Hydrogen in a lens-shaped cavity

Hard paraboloids keep an electron to r + z < 1 and r − z < 4, with H = −½∇² − 1/r, in atomic units. Enclose E, the lowest level with L_z = 0, in the 3D continuum.

Bounds are rounded outwards (lower ones down, upper ones up), as are the least and greatest ratios before they are added. Gaps come from the printed numbers.

The cavity runs from z = −2 to 0.5, so the free atom gives E ≥ −0.5. The ball of radius 0.5 about the nucleus fits inside, so a local-energy bound in it gives E ≤ 14.75. The ball of radius 2.5 contains the cavity, so a local-energy bound in it gives E ≥ −0.3350.

With ξ = r + z, η = r − z and ψ = f(ξ)g(η), r(H − ε)ψ/ψ = α(ξ) + β(η) − 1, where
  αf = −ξf″ − f′ − ½εξf,
  βg = −ηg″ − g′ − ½εηg.
For positive f and g that vanish at the wall, min α + min β ≥ 1 proves E ≥ ε, and max α + max β ≤ 1 proves E ≤ ε, since (H − ε)ψ/ψ then has one sign (Barta). Put ξ = t in f and η = 4t in g, with derivatives in t from now on. When a quotient's numerator and denominator are expanded in t^j(1 − t)^(n − j), it is a weighted mean of the ratios of their coefficients.

At ε = 1.17:
  αf = −t f″ − f′ − 0.585t f, and a finite α needs f″(1) = −f′(1),
  f = (1 − t)(81 − 26t − 2t² + t³) = 81 − 107t + 24t² + 3t³ − t⁴,
  α = (107 − 36.385t − 0.79t² + 1.17t³ − 0.585t⁴)/(81 − 26t − 2t² + t³),
  with ratios 107/81 ≈ 1.3210, 391.615/298 ≈ 1.3141, 532.055/406 ≈ 1.3105, 318.435/243 ≈ 1.3104, 70.41/54 ≈ 1.3039.
  βg = −0.25t g″ − 0.25g′ − 2.34t g, and a finite β needs g″(1) = −g′(1),
  g = (1 − t)(5 + 11t + t² − 10t³ + 3t⁴) = 5 + 6t − 10t² − 11t³ + 13t⁴ − 3t⁵,
  β = (−1.5 − 3.2t + 7.51t² − 21.09t³ + 23.4t⁴ − 7.02t⁵)/(5 + 11t + t² − 10t³ + 3t⁴),
  with ratios −1.5/5 ≈ −0.3000, −10.7/36 ≈ −0.2972, −20.29/95 ≈ −0.2136, −32.76/109 ≈ −0.3006, −16.55/55 ≈ −0.3009, −1.9/10 ≈ −0.1900.
Since 1.303 − 0.301 > 1, E ≥ 1.17.

At ε = 1.4:
  αf = −t f″ − f′ − 0.7t f,
  f = (1 − t)(3 − t) = 3 − 4t + t²,
  α = (4 − 2.1t + 0.7t²)/(3 − t),
  with ratios 4/3 ≈ 1.333, 5.9/5 ≈ 1.180, 2.6/2 ≈ 1.300.
  βg = −0.25t g″ − 0.25g′ − 2.8t g,
  g = (1 − t)(3 + 10t − 4t³ − 3t⁴ + 2t⁵) = 3 + 7t − 10t² − 4t³ + t⁴ + 5t⁵ − 2t⁶,
  β = (−1.75 − 0.15t − 10.75t² + 13.25t³ − 6.8t⁴ + 8.4t⁵ − 5.6t⁶)/(3 + 10t − 4t³ − 3t⁴ + 2t⁵),
  with ratios −1.75/3 ≈ −0.583, −10.65/28 ≈ −0.380, −37.75/95 ≈ −0.397, −66.25/156 ≈ −0.425, −59.3/130 ≈ −0.456, −19.7/52 ≈ −0.379, −3.4/8 ≈ −0.425.
Since 1.34 − 0.37 < 1, E ≤ 1.4.

Polynomials fitted to flatten α and β do better, and are checked exactly. Numerical solutions guide the fits and each ε. The ranges are taken at ε ≈ E, and gaps are relative to the rise 1.72 above the free level. Degree 2 gave no enclosure.
degree | range of α | range of β | lower | upper | relative gap | seconds
3 | 0.061 | 0.35 | 0.84 | 1.47 | 0.37 | 0.2
4 | 0.0014 | 0.21 | 1.08 | 1.38 | 0.17 | 0.2
6 | 3.2e-6 | 0.0043 | 1.2202 | 1.2259 | 0.0033 | 0.1
8 | 3.2e-9 | 5.0e-5 | 1.223001 | 1.223067 | 3.8e-5 | 0.1
11 | 2.7e-14 | 2.8e-8 | 1.223034075 | 1.223034112 | 2.2e-8 | 0.2
α and β approach the separation constants 1.311 and −0.311 (uncertified).

Varying the limit on r + z:
limit on r + z | lower | upper
0.7 | 2.01978 | 2.01979
0.9 | 1.44222 | 1.44223
1 | 1.22303 | 1.22304
1.4 | 0.61183 | 0.61184